An electron in an island with two mirror planes and 9 facets

In nm, the crystal is cut out by z ≥ 0, y ≤ 2, x + y ≤ 3 and y + 2z ≤ 3, with their images under sign changes of x and y. Bound the lowest eigenvalue λ of the continuum −∇² with hard walls, and the confinement energy 38.1λ/m meV for an effective mass of m = 0.13 electron masses.

Bounds are rounded outwards (lower ones down, upper ones up). Gaps, percentages and energies in meV come from the printed bounds.

facet | copies | corners | area | distance from (0, 0, 1/2) | copies×area/distance
z = 0 | 1 | (−1, −2, 0), (1, −2, 0), (3, 0, 0), (1, 2, 0), (−1, 2, 0), (−3, 0, 0) | 16 | 1/2 | 32
y = 2 | 2 | (−1, 2, 0), (−1, 2, 1/2), (1, 2, 1/2), (1, 2, 0) | 1 | 2 | 1
x + y = 3 | 4 | (3, 0, 0), (1, 2, 0), (1, 2, 1/2), (3, 0, 3/2) | 2√2 | 3√2/2 | 16/3
y + 2z = 3 | 2 | (−3, 0, 3/2), (3, 0, 3/2), (1, 2, 1/2), (−1, 2, 1/2) | 4√5 | 2√5/5 | 20

The volume is 8/3 + 4/3 + 8 + 16/3 = 52/3, and a ball of that volume has a lower level (Faber–Krahn), so λ ≥ 3.829. A trial state that is constant on scaled copies of the surface gives λ ≤ π²Σ(area/distance)/(3×volume) ≈ π²×58.333/(3×17.333), at most 11.08.

The section at height z has the area S = 16 for 0 ≤ z ≤ 1/2 and 18 − 8z² for 1/2 ≤ z ≤ 3/2. By Faber–Krahn in the plane it costs at least V = (2.4048255…)²π/S, so the lowest level of −f″ + Vf is a lower bound. With each slab's least V, integrate −f″ + Vf = 5.84f downwards from f(3/2) = 0:

down to z | largest S | V ≥ | −f′/f
1.4 | 2.320 | 7.83 | 10.1
1.3 | 4.480 | 4.05 | 4.91
1.2 | 6.480 | 2.80 | 3.08
1.1 | 8.320 | 2.18 | 2.06
1 | 10.00 | 1.81 | 1.37
0.9 | 11.52 | 1.57 | 0.822
0.8 | 12.88 | 1.41 | 0.343
0.7 | 14.08 | 1.29 | −0.115
0.6 | 15.12 | 1.20 | −0.593
0.5 | 16.00 | 1.13 | −1.14
0.4 | 16.00 | 1.13 | −1.83
0.3 | 16.00 | 1.13 | −2.84
0.2 | 16.00 | 1.13 | −4.66
0.1 | 16.00 | 1.13 | −9.75
0 | 16.00 | 1.13 | −1085

With no node, λ ≥ 5.84. Among states even under x → −x and y → −y, Liu's Crouzeix–Raviart bound (13312 faces) puts the first two levels above 6.87 and 9.18. Given the second, Lehmann–Goerisch turns each Ritz upper bound into a lower one, here with polynomials on 77 tetrahedra:

degree | functions | lower | upper | gap/upper | time
2 | 96 | 6.89 | 8.09 | 15% | 20 ms
3 | 329 | 7.865 | 7.923 | 0.73% | 40 ms
4 | 788 | 7.9101 | 7.9152 | 0.064% | 90 ms
6 | 2692 | 7.91414 | 7.91471 | 0.0072% | 0.5 s

With 7.91414 ≤ λ ≤ 7.91471, the energy is 2319.45 to 2319.62 meV, of which Faber–Krahn proves 48% and the slices 74%. The lowest level that is odd under x → −x lies in [9.1624, 9.1690], by the same method, so it is 365.6 to 367.8 meV higher. The lowest level that is odd under y → −y lies in [12.941, 12.952], by the same method, so it is 1473.0 to 1476.5 meV higher.